A spin-5 Bose gas with collision energies 5, 1, 5, 0, 5, 2: bounds for all particle numbers

N bosons of spin f = 5 share one spatial mode, so each has 11 states. With n_F the number of pairs of total spin F = 0, 2, 4, 6, 8, 10,
H = 5 n₀ + n₂ + 5 n₄ + 5 n₈ + 2 n₁₀.
Bound the ground-state energy E_N for every N, and the energy per pair e = lim 2E_N/N².

Bounds are rounded outwards (lower ones down, upper ones up), and the certificate's constant and x_F terms down. Gaps and percentages come from the printed numbers.

The energy per pair is linear in the fractions x_F of pairs with each F, and any condensate bounds it from above. In one Zeeman state the x_F are squared Clebsch–Gordan coefficients, and the energies are about 2 for |5⟩, 3.421 for |4⟩, 2.099 for |3⟩, 2.987 for |2⟩, 2.502 for |1⟩ and 2.790 for |0⟩. The lowest has x = (0, 0, 0, 0, 0, 1). Among all superpositions of two Zeeman states, the following have the two lowest interior minima. The state √p |4⟩ + √(1 − p) |−3⟩ has at most (65/19) p² + (678/323) (1 − p)² + 2.6972 p(1 − p), which is at most 1.900 at p = 0.266. The state √p |5⟩ + √(1 − p) |−1⟩ has at most 2 p² + 2.5018 (1 − p)² + 3.9190 p(1 − p), which is at most 1.998 at p = 0.93. Varying all 11 amplitudes gives e ≤ 1.900, with x ≈ (0, 0.134, 0, 0.354, 0.247, 0.265).

For k = 1, …, 10, the rank-k multipole's square, N + 2 Σ R_k(F) n_F with the 6j symbol R_k(F) = 11{5 5 F; 5 5 k}, isn't negative. So G_k = Σ R_k(F) x_F ≥ −1/(N − 1), which tends to 0. Minimizing over the x_F under such conditions bounds e from below. Start from e ≥ 0 at x₆ = 1, and each time impose the violated one that gains most. Bounds come from the unrounded minima.
1. G₅ = (−156 x₀ + 22 x₂ + 40 x₄ − 59 x₆ + 66 x₈ + 9 x₁₀)/156 is −0.378 there. Imposing G₅ ≥ 0 gives e ≥ 0.728, at x₂ = 59/81 and x₆ = 22/81. In its place, G₁ (which was −0.30) would give 0.529, G₆ (which was −0.096) would give 0.437 and G₂ (which was −0.38) would give 0.349.
2. G₆ = (13260 x₀ − 5066 x₂ + 2040 x₄ − 1271 x₆ + 4614 x₈ + 225 x₁₀)/13260 is −0.304 there. Imposing G₆ ≥ 0 gives e ≥ 1.728, at x₂ ≈ 0.005, x₆ ≈ 0.133 and x₁₀ ≈ 0.862. In its place, G₈ (which was −0.23) would give 1.566, G₁ (which was −0.74) would give 1.250 and G₃ (which was −0.23) would give 1.132.
All 10 now hold. As Σ x_F = 1,
5 x₀ + x₂ + 5 x₄ + 5 x₈ + 2 x₁₀ ≥ 1.7284 + 3.74 G₅ + 3.29 G₆ + 3.7216 x₀ + 1.8064 x₄ + 0.5444 x₈,
so for every N, 1.7284 N(N − 1) − 7.03 N ≤ 2E_N ≤ 1.900 N(N − 1). This certificate is rounded.

Unrounded, the best condensate has, for k ≤ 8, G₁ ≈ 0.043, G₂ ≈ 0.0019, G₃ ≈ 0.078, G₄ ≈ 0.15, G₅ ≈ 0.0048, G₆ ≈ 0.0055, G₇ ≈ 0.24, G₈ ≈ 0.076. With its energy rounded up to 1.900, the excess of 0.1716 over 1.7284 comes from the certificate's terms (multiplier times value in the unrounded state), led by 0.5444·0.247 for x₈ (78%), 3.29·0.00549 for G₆ (11%) and 3.74·0.00475 for G₅ (10%). The other 1% is rounding.

Any q of the bosons have at least the q-particle ground energy, so that energy per pair also bounds e. It can be taken for the plain H, or after subtracting the best multiples of the G_k.
q | levels | e ≥, plain | e ≥, with G_k | gap | time
2 | 6 | 0.000 | 1.728 | 20% | <1 ms
3 | 18 | 0.639 | 1.742 | 18% | 0.1 s
4 | 55 | 1.130 | 1.758 | 17% | 0.3 s
6 | 338 | 1.375 | 1.776 | 14% | 0.5 s
Gaps are shares of 91/33 − 1.900, the gain over the mean pair energy. So 1.776 ≤ e ≤ 1.900, with the lower bound from the row q = 6, whose own certificate isn't printed. With the energy capped at that upper bound, the linear program proves that the optimal condensate has x₀ ≤ 0.036 and a spin per boson, √(30 G₁), of at most 4.83.

At finite N, the bounds on E_N are:
N | ≥ (same certificate) | ≥ (linear program at this N) | ≤ (diagonalization) | ≤ (condensate)
5 | −0.3 | 3.8 | 12.7 | 19.0
6 | 4.8 | 8.4 | 20.7 | 28.5
8 | 20.2 | 21.2 | 43.2 | 53.2
9 | 30.5 | 30.6 | 57.1 | 68.4
12 | 71.8 | 71.9 | 110.5 | 125.4